Lowest energy at 8 flux quanta per cell in a rectangular lattice with plane group pg

A spinless charge in the infinite plane has H = (−i∇ − A)² + V, with

V = 0.3 C₁ + 0.2 C₂ + 0.2 C₃
C₁ = cos x
C₂ = sin x sin y
C₃ = sin 2y

The coordinates are the phases bᵢ·r of the cell's reciprocal basis, so ∇² = ∂x² + 2∂y², with energies in units of ħ²b₁²/2m. Reciprocal vectors G = (h, j) have integer entries, and |G|² = h² + 2j². Lengths are in units of 1/b₁. The field B = curl A is uniform, and B times the cell's area is 2π × 8. Bound the bottom E₀ of the spectrum.

Bounds are rounded outwards (lower ones down, upper ones up) unless marked ≈, and the factors exp(−X/2) and √(1 − exp(−X)) below are rounded up. Percentages come from the printed numbers.

The cell's area is 4π²/√2, so B ≈ 1.8006326, and without V the Landau levels are (2n + 1)B. Term by term V ≥ −(0.3×1 + 0.2×1 + 0.2×1) = −0.7, and subdividing the cell proves V ≥ v = −0.534. Hence E₀ ≥ B + v ≥ 1.266. By the diamagnetic inequality, E₀ is also at least its value with no field, which plane waves put above −0.050. To mix the two, let K = (−i∇ − A)² ≥ B and write H = 0.9K + (0.1K + V). The bracket is at least the bottom of −0.1∇² + V, which plane waves put above −0.224. So E₀ ≥ 0.9B − 0.224 ≥ 1.396, better than either.

Let P project on the lowest Landau level. It turns a wave exp(iG·r) into exp(−X/2) times a unitary, with X = |G|²/2B. These are the waves of V and V²:

wave | G² | sum of coefficients' sizes ≤ | X | exp(−X/2) ≤
C₁ | 1 | 1 | 0.2777 | 0.871
C₂ | 3 | 1 | 0.8330 | 0.660
C₃ | 8 | 1 | 2.221 | 0.330
C₄ = sin x cos y | 3 | 1 | 0.833 | 0.660
C₅ = cos 2x | 4 | 1 | 1.111 | 0.574
C₆ = sin 2x sin y | 6 | 1 | 1.666 | 0.435
C₇ = cos 2y | 8 | 1 | 2.22 | 0.330
C₈ = cos x sin 2y | 9 | 1 | 2.50 | 0.287
C₉ = cos 2x cos 2y | 12 | 1 | 3.3322 | 0.189
C₁₀ = sin x cos 3y | 19 | 1 | 5.28 | 0.072
C₁₁ = cos 4y | 32 | 1 | 8.89 | 0.012

So ‖PVP‖ ≤ 0.3×0.871 + 0.2×0.66 + 0.2×0.33 = 0.4593. Each wave leaks out of the level with amplitude √(1 − exp(−X)), so the squared coupling to higher levels is at most (0.3×0.493 + 0.2×0.752 + 0.2×0.945)² ≤ 0.238. It's also at most ‖PV²P‖, and
V² = 0.075 + 0.04 C₄ + 0.035 C₅ + 0.06 C₆ − 0.01 C₇ + 0.12 C₈ + 0.01 C₉ − 0.04 C₁₀ − 0.02 C₁₁
makes that at most 0.075 + 0.04×0.66 + 0.035×0.574 + 0.06×0.435 + 0.01×0.33 + 0.12×0.287 + 0.01×0.189 + 0.04×0.072 + 0.02×0.012 ≤ 0.191. The two blocks of H are at least B − 0.4593 ≥ 1.3413 and 3B + v ≥ 4.8678. The 2×2 matrix with that diagonal and squared coupling 0.191 gives E₀ ≥ 1.287, which is no improvement. From above, the level's Gaussian state damps each wave by exp(−X). Centred at (5/6, 5/3)π, where C₁ ≈ −0.866, C₂ ≈ −0.433 and C₃ ≈ −0.866, it gives E₀ ≤ 1.548.

The unitaries for (1, 0) and (0, 1) commute up to exp(±2πi × 1/8), so they reduce to 8×8 clock and shift matrices, times phases exp(iθ₁) and exp(iθ₂). Now let P keep N levels. At each θ, Ritz's method gives an upper bound. Any E < (2N + 1)B + v is a lower one if no eigenvalue falls below it on subtracting [PV²P − (PVP)²]/[(2N + 1)B + v − E] (Schur). The best state's energy is stationary in θ, so a grid of half-spacing δ misses it by at most ½Σ|V(G)|(|h| + |j|)²δ² ≈ 0.950δ², an allowance that the lower bounds include.

N | (2N + 1)B + v | E₀ ≥ | E₀ ≤ | width/(B − E₀) | allowance for θ | time
1 | 4.87 | 1.5079 | 1.5157 | 2.7% | 5.0×10⁻⁵ | 0.3 s
2 | 8.47 | 1.5107 | 1.5132 | 0.86% | 5.0×10⁻⁵ | 0.3 s
4 | 15.67 | 1.51130 | 1.51164 | 0.12% | 5.0×10⁻⁵ | 0.5 s
8 | 30.08 | 1.511337 | 1.511390 | 0.018% | 5.0×10⁻⁵ | 1.5 s

So 1.511337 ≤ E₀ ≤ 1.511390, and the lattice lowers the energy by between 0.289242 and 0.289296. The lowest level's upper bound alone finds 99% of the proved 0.289242. At other fields:

flux quanta | B | E₀ | B − E₀
0 | 0 | [−0.050, −0.049] | [0.049, 0.050]
4 | 0.9003 | [0.657, 0.658] | [0.242, 0.244]
8 | 1.8006326 | [1.511337, 1.511390] | [0.289242, 0.289296]
16 | 3.6013 | [3.243, 3.245] | [0.356, 0.359]